Cluster expansion of a lattice gas on the two-sublattice bcc lattice: how to share the energy among clusters

The infinite two-sublattice bcc lattice consists of the integer points (x, y, z) with all three coordinates even (type A) or all odd (type B), with metric R² = x² + y² + z². Each site has an occupation n = 0 or 1, and H = Σ V nᵢnⱼ + Σ W nᵢnⱼnₖ − Σ μ nᵢ, counting each pair once, with couplings labelled by symmetry class. W₁ acts on every image of the triangle (0,0,0), (2,0,0), (1,1,1) (6 per site). W₂ acts on every image of the triangle (0,0,0), (−1,1,1), (1,1,1) (6 per site).

class | R² | example | pairs per site
1 | 3 | (0,0,0) to (1,1,1), A–B | 4
2 | 4 | (0,0,0) to (2,0,0), A–A | 3/2

Bound the ground-state energy per site, E₀, for (V₁, V₂, W₁, W₂, μ) = (5, 1, −1, 1, 33), (3, 2, −1, 1, 26) and (8, −4, 4, −2, 105).

With spatial averages θ = ⟨n⟩, P = ⟨nᵢnⱼ⟩ and T = ⟨nᵢnⱼnₖ⟩, the energy per site is E = 4V₁P₁ + (3/2)V₂P₂ + 6W₁T₁ + 6W₂T₂ − (1/2)μθ_A − (1/2)μθ_B. If a cluster's energy ε averages to E over its symmetry images, then E₀ ≥ min ε. Equal shares divide each coefficient by the number of such terms in the cluster. Optimized shares, from a linear program, move weight between terms that are congruent under the lattice's symmetries. Consistent marginals also allow differences of congruent products that are not in H, which average to zero too. Every bound is checked exactly on all states. The clusters need not be nested, and a site's letter also stands for its value.

sites | cluster | terms in θ_A, θ_B, P₁, P₂, T₁, T₂ | states up to symmetry
6 | a (1,1,−1), b (0,0,0), c (2,0,0), d (0,2,0), e (2,2,0), f (1,1,1) | 4, 2, 8, 4, 8, 4 | 18
8 | a (−1,1,−1), b (1,1,−1), c (0,0,0), d (2,0,0), e (0,2,0), f (2,2,0), g (−1,1,1), k (1,1,1) | 4, 4, 12, 4, 10, 10 | 100
11 | a (−1,−1,−1), b (1,−1,−1), c (−1,1,−1), d (1,1,−1), e (−2,0,0), f (0,0,0), g (2,0,0), k (−1,−1,1), l (1,−1,1), m (−1,1,1), o (1,1,1) | 3, 8, 16, 2, 8, 20 | 246
13 | a (0,0,0), b (2,0,0), c (0,2,0), d (2,2,0), e (1,−1,1), f (−1,1,1), g (1,1,1), k (3,1,1), l (1,3,1), m (0,0,2), o (2,0,2), p (0,2,2), r (2,2,2) | 8, 5, 24, 12, 28, 16 | 708

The 6-site cluster can be checked by hand. The table below lists its states up to symmetry, with their sums of the terms in θ_A, θ_B, P₁, P₂, T₁, T₂, and their energies.
For (5, 1, −1, 1, 33), equal shares for (θ_A, θ_B, P₁, P₂, T₁, T₂) are (−33/8, −33/4, 5/2, 3/8, −3/4, 3/2), which gives ε₁ ≥ −33/2.
For (3, 2, −1, 1, 26), equal shares are (−13/4, −13/2, 3/2, 3/4, −3/4, 3/2), which gives ε₂ ≥ −27/2.
For (8, −4, 4, −2, 105), equal shares are (−105/8, −105/4, 4, −3/2, 3, −3), which gives ε₃ ≥ −275/4.

abcdef | sums of its terms | 8ε₁ | 4ε₂ | 8ε₃
000000 | 0, 0, 0, 0, 0, 0 | 0 | 0 | 0
000001 | 0, 1, 0, 0, 0, 0 | −66 | −26 | −210
000010 | 1, 0, 0, 0, 0, 0 | −33 | −13 | −105
000011 | 1, 1, 1, 0, 0, 0 | −79 | −33 | −283
000110 | 2, 0, 0, 1, 0, 0 | −63 | −23 | −222
000111 | 2, 1, 2, 1, 1, 0 | −95 | −40 | −344
001100 | 2, 0, 0, 0, 0, 0 | −66 | −26 | −210
001101 | 2, 1, 2, 0, 0, 0 | −92 | −40 | −356
001110 | 3, 0, 0, 2, 0, 0 | −93 | −33 | −339
001111 | 3, 1, 3, 2, 2, 0 | −111 | −47 | −405
011110 | 4, 0, 0, 4, 0, 0 | −120 | −40 | −468
011111 | 4, 1, 4, 4, 4, 0 | −130 | −54 | −454
100001 | 0, 2, 0, 0, 0, 0 | −132 | −52 | −420
100011 | 1, 2, 2, 0, 0, 1 | −113 | −47 | −485
100111 | 2, 2, 4, 1, 2, 2 | −103 | −45 | −514
101101 | 2, 2, 4, 0, 0, 2 | −94 | −42 | −550
101111 | 3, 2, 6, 2, 4, 3 | −93 | −43 | −543
111111 | 4, 2, 8, 4, 8, 4 | −92 | −44 | −536

For (5, 1, −1, 1, 33), take vacancies on type A and particles on type B. Its moments (θ_A, θ_B, P₁, P₂, T₁, T₂) are (0, 1, 0, 0, 0, 0), so E₀ ≤ −33/2. The table gives a lowest state of each cluster under equal shares, and its lower bounds. Gaps, in brackets, are relative to the ordering energy (a uniformly random configuration’s energy minus this one’s), −89/8 + 33/2 = 43/8. Consistent marginals gain nothing over optimized shares on these clusters. An entry “same” repeats the bound to its left.

sites | lowest state | equal | optimized
6 | 100001 | −33/2 | same
8 | 11010111 | −425/24 (22%) | −33/2
11 | 11110001111 | −33/2 | same
13 | 1111110111111 | −1921/105 (33%) | −33/2

So E₀ = −33/2. On 8 sites equal shares pick 11010111, which, averaged over the cluster's symmetries, gives ⟨c⟩ = 0 but ⟨d⟩ = 1, although these are congruent.

For (3, 2, −1, 1, 26), take vacancies only where x + y + z ≡ 1 mod 4 (4-site cell, space group Fm-3m). Its moments are (1, 1/2, 1/2, 1, 1/2, 0), so E₀ ≤ −27/2. Gaps, in brackets, are relative to the ordering energy, −37/4 + 27/2 = 17/4. Consistent marginals gain nothing over optimized shares on these clusters.

sites | lowest state | equal | optimized
6 | 011111 | −27/2 | same
8 | 11010111 | −59/4 (29%) | −27/2
11 | 01101111001 | −27/2 | same
13 | 1111110111111 | −554/35 (55%) | −27/2

So E₀ = −27/2. On 8 sites equal shares pick 11010111, which gives ⟨ac⟩ = 0 but ⟨bd⟩ = 1.

For (8, −4, 4, −2, 105), take vacancies only where x + y + z ≡ 0 mod 4 (4-site cell, space group Fm-3m). Its moments are (1/2, 1, 1/2, 0, 0, 1/2), so E₀ ≤ −275/4. Gaps, in brackets, are relative to the ordering energy, −89/2 + 275/4 = 97/4. Consistent marginals gain nothing over optimized shares on these clusters.

sites | lowest state | equal | optimized
6 | 101101 | −275/4 | same
8 | 10111110 | −4301/60 (12%) | −275/4
11 | 11111011111 | −763/10 (31%) | −275/4
13 | 0110111111001 | −275/4 | same

So E₀ = −275/4. On 8 sites equal shares pick 10111110, which gives ⟨a⟩ = 1 but ⟨b⟩ = 0.

The linear programs for the two largest clusters took 0.1 s on 11 sites and 0.5 s on 13 sites.